A trapped electron with 36 nuclei, in a field

An electron spin 1/2 has H = 200 Sᶻ + Σ A S·I (model values, MHz) with 12 × ²³Na (I = 3/2, A = 4) and 24 × ³⁵Cl (I = 3/2, A = 3). Bound the lowest energy E at M = Sᶻ + Σ Iᶻ = −43/2, −1/2 and 33/2.

Bounds are rounded outwards (lower ones down, upper ones up), and the pieces' minima and the coefficients in Hψ/ψ are rounded down. Gains and percentages come from the printed bounds.

A star of bonds has no sign problem, so by Perron–Frobenius each group's total spin K is maximal in the lowest state, K = (18, 36). Give each a piece A S·K + βSᶻ − μm, with m = Sᶻ + Kᶻ. These sum to H − μM if Σβ = 200 + μ, and then E ≥ μM + the sum of their minima. Their lower Breit–Rabi levels are −A/4 − μm − ½√(A²(K+½)² + 2Aβm + β²), or AK/2 ± β/2 − μm in the stretched states m = ±(K+½). With μ = 0, β = (111, 89) gives E ≥ −92.293 − 99.326 = −191.619 at every M.

Barta's bound is E ≥ min Hψ/ψ for any ψ > 0, with the off-diagonal elements made negative. View a group as 2K qubits with n up, and take ψ = Π zⁿ. To the diagonal energy, flip-flops add −Σ|A|z(2K − n)/2 with the electron up, and −Σ|A|n/(2z) with it down.

M = −43/2. The basis state Sᶻ = −1/2, Kᶻ = (15, −36) gives E ≤ −(200 + 4×15 − 3×36)/2 = −76. With μ = −1.6 the minima are:
  A = 4, β = 72, at m = −9/2: −1 − 7.2 − ½√(74² − 2592 + 72²) ≥ −53.112
  A = 3, β = 126.4, at m = −37/2: −0.75 − 29.6 − ½√(109.5² − 14030.4 + 126.4²) ≥ −89.378
So E ≥ −53.112 − 89.378 + 34.4 = −108.09. With z = (1.67, 0.884), Hψ/ψ is at least:
  electron up, Σn = 32: −205.712 + 5.34n₁ + 2.826n₂, least at (0, 32): −115.28
  electron down, Σn = 33: −10 − 3.198n₁ − 3.197n₂, least at (33, 0): −115.534
So E ≥ −115.534 by Barta. Diagonalizing 67 states certifies [−106.925, −106.924], with ⟨Kᶻ⟩ ≈ (−3.70, −17.49).

M = −1/2. The basis state Sᶻ = −1/2, Kᶻ = (18, −18) gives E ≤ −(200 + 4×18 − 3×18)/2 = −109. With μ = −1.2 the minima are:
  A = 4, β = 65, at m = 7/2: −1 + 4.2 − ½√(74² + 1820 + 65²) ≥ −50.468
  A = 3, β = 133.8, at m = −5/2: −0.75 − 3 − ½√(109.5² − 2007 + 133.8²) ≥ −87.246
So E ≥ −50.468 − 87.246 + 0.6 = −137.114. With z = (2.4, 2.3), Hψ/ψ is at least:
  electron up, Σn = 53: −411.2 + 6.8n₁ + 4.95n₂, least at (0, 53): −148.85
  electron down, Σn = 54: −10 − 2.834n₁ − 2.153n₂, least at (36, 18): −150.778
So E ≥ −150.778 by Barta. Diagonalizing 74 states certifies [−136.030, −136.029], with ⟨Kᶻ⟩ ≈ (3.70, −3.83).

M = 33/2. The basis state Sᶻ = −1/2, Kᶻ = (18, −1) gives E ≤ −(200 + 4×18 − 3×1)/2 = −134.5. With μ = −1.1 the minima are:
  A = 4, β = 63, at m = 15/2: −1 + 8.25 − ½√(74² + 3780 + 63²) ≥ −50.250
  A = 3, β = 135.9, at m = 9/2: −0.75 + 4.95 − ½√(109.5² + 3669.3 + 135.9²) ≥ −88.170
So E ≥ −50.250 − 88.170 − 18.15 = −156.57. With z = (3.66, 5.21), Hψ/ψ is at least:
  electron up, Σn = 70: −816.2 + 9.32n₁ + 9.315n₂, least at (0, 70): −164.15
  electron down, Σn = 71: −10 − 2.547n₁ − 1.788n₂, least at (36, 35): −164.272
So E ≥ −164.272 by Barta. Diagonalizing 74 states certifies [−155.4954, −155.4953], with ⟨Kᶻ⟩ ≈ (8.83, 8.08).

Each bound's distance from the upper end of E's enclosure, relative to that end's gain below the basis state. The last two bounds optimize a log ψ that is quadratic in the n's:
M | gain | pieces | Barta | quadratic, lower | quadratic, upper
−43/2 | 30.924 | 3.8% | 28% | −106.941 (0.055%) | −106.924 (<0.01%)
−1/2 | 27.029 | 4.0% | 55% | −136.072 (0.16%) | −136.029 (<0.01%)
33/2 | 20.9953 | 5.1% | 42% | −155.585 (0.43%) | −155.4952 (<0.01%)